Ground-state bootstrap of a loop of three Josephson junctions

Superconducting islands 1 and 2 and the ground, 0, are joined by the junctions 1–0, 1–2 (area 0.75) and 2–0 (two pairs at a time). A junction of the default area, 1, has capacitance C and Josephson energy 3, in units of e²/2C. A further capacitance C joins 1–2. H = 4nᵀc⁻¹n + V, where c is the capacitance matrix in units of C, nⱼ = −i ∂/∂φⱼ counts Cooper pairs, with no cut-off, and
  V = −3 cos φ₁ − 2.25 cos(φ₁ − φ₂) − 3 cos 2φ₂.
Bound the ground energy E₀ on both sides.

Bounds, including derived ones, are rounded outwards (lower ones down, upper ones up). Gaps and growth factors come from the printed numbers.

Here c = [2.75, −1.75; −1.75, 2.75], so the charging energy is (22n₁² + 28n₁n₂ + 22n₂²)/9. The ground state is invariant under (φ₁, φ₂) → (−φ₁, −φ₂). For an angle θ, write i[H, θ] = 2κm with [θ, m] = i, and V′ = i[m, V]. The stationarity of m sin tθ is the recursion 2κt⟨m cos tθ m⟩ = ⟨V′ sin tθ⟩ − ½κt³⟨cos tθ⟩. For instance, at t = 1:
  θ = φ₁: κ = 22/9, m = (11n₁ + 7n₂)/11, V′ = (33 sin φ₁ + 9 sin(φ₁ − φ₂) + 42 sin 2φ₂)/11
    ⟨m cos θ m⟩ = (297 − 242⟨cos φ₁⟩ + 81⟨cos φ₂⟩ − 297⟨cos 2φ₁⟩ − 81⟨cos(2φ₁ − φ₂)⟩ − 378⟨cos(φ₁ + 2φ₂)⟩ + 378⟨cos(φ₁ − 2φ₂)⟩)/968
  θ = φ₁ − φ₂: κ = 16/9, m = 0.5n₁ − 0.5n₂, V′ = 1.5 sin φ₁ + 2.25 sin(φ₁ − φ₂) − 3 sin 2φ₂
    ⟨m cos θ m⟩ = (81 + 54⟨cos φ₂⟩ + 108⟨cos(φ₁ + φ₂)⟩ − 64⟨cos(φ₁ − φ₂)⟩ − 54⟨cos(2φ₁ − φ₂)⟩ − 81⟨cos(2φ₁ − 2φ₂)⟩ − 108⟨cos(φ₁ − 3φ₂)⟩)/256
  θ = 2φ₂: κ = 88/9, m = (7n₁ + 11n₂)/22, V′ = (21 sin φ₁ − 9 sin(φ₁ − φ₂) + 66 sin 2φ₂)/22
    ⟨m cos θ m⟩ = (594 + 81⟨cos(φ₁ + φ₂)⟩ − 1936⟨cos 2φ₂⟩ − 189⟨cos(φ₁ + 2φ₂)⟩ + 189⟨cos(φ₁ − 2φ₂)⟩ − 81⟨cos(φ₁ − 3φ₂)⟩ − 594⟨cos 4φ₂⟩)/7744

For a real periodic F, H is the local energy ε = (H exp F)/exp F plus a positive form in the operators ∂ⱼ − ∂ⱼF. Take
  F = 0.54 cos φ₁ + 0.66 cos(φ₁ − φ₂) + 0.24 cos 2φ₂
  ∂₁F = −0.54 sin φ₁ − 0.66 sin(φ₁ − φ₂)
  ∂₂F = 0.66 sin(φ₁ − φ₂) − 0.48 sin 2φ₂
  ε = (−7689 − 12600 cos φ₁ − 2376 cos φ₂ + 2673 cos 2φ₁ − 2112 cos(φ₁ + φ₂) − 8075 cos(φ₁ − φ₂) − 4900 cos 2φ₂ + 2376 cos(2φ₁ − φ₂) + 3024 cos(φ₁ + 2φ₂) − 3024 cos(φ₁ − 2φ₂) + 2904 cos(2φ₁ − 2φ₂) + 2112 cos(φ₁ − 3φ₂) + 2112 cos 4φ₂)/7500
A sum of squares proves ε ≥ −3.9, so E₀ ≥ −3.9.

At level L, an operator O combines products of up to L of V's exponentials, and of up to L − 1 with one nⱼ. Every state has ⟨O†O⟩ ≥ 0, and the ground state is stationary and has ⟨O†[H, O]⟩ ≥ 0 too. The least and greatest ⟨H⟩ that they allow bound E₀, by exactly checked semidefinite duals. The gap is from the lower bound to the best trial energy, relative to the energy gained from V, −E₀ ≈ 3.08.

L | operators | lower, from ⟨O†O⟩ alone | lower | upper | gap | seconds
1 | 9 | −4.00 | −3.65 | none | 0.18 | 0.08
2 | 39 | −3.101 | −3.0906 | 0.06 | 0.0026 | 0.6
3 | 103 | −3.0847 | −3.082650 | −1.40 | 1.5×10⁻⁵ | 15

Trial states give E₀ ≤ −2.50 (a product state) and E₀ ≤ −3.082605 (all |nⱼ| ≤ 15). With constraints left out at level 2:

restriction | lower | distance from the best trial energy grows by
no exponential multiplies an nⱼ | −3.140 | ×7.2
⟨O†[H, O]⟩ ≥ 0 only at level 1, stationarity kept | −3.100 | ×2.2
no product of two exponentials | −3.19 | ×13
no new operator uses φ₁ − φ₂ | −3.170 | ×11
no new operator uses 2φ₂ | −3.149 | ×8.3

The constraints bound other means too. The last two columns are uncertified.

mean of | certified at level 2, with ⟨H⟩ ≤ the trial energy | an optimum of ⟨O†O⟩ ≥ 0 at level 1 | product state
cos φ₁ | [0.720, 0.744] | 0.74 | 0.74
cos(φ₁ − φ₂) | [0.738, 0.764] | 0.76 | 0.54
cos 2φ₂ | [0.389, 0.406] | 0.49 | 0.40
n₁² | [0.547, 0.579] | 0.43 | 0.40
n₁n₂ | [−0.325, −0.295] | −0.24 | 0 within 10⁻⁴
n₂² | [0.628, 0.680] | 0.45 | 0.46

O = −0.1 sin φ₁ − sin(φ₁ − φ₂) has zero mean, ⟨O[H, O]⟩ ≤ 1.32 and ⟨O²⟩ ≥ 0.364, so E₁ − E₀ ≤ 3.627 (diagonalization gives 3.004). Second-order perturbation theory gives −3.725, which is provably too low. The harmonic approximation min V + ½Σω, with min V ≈ −8.25 and ω ≈ 3.87, 8.15, gives −2.24, which is provably too high.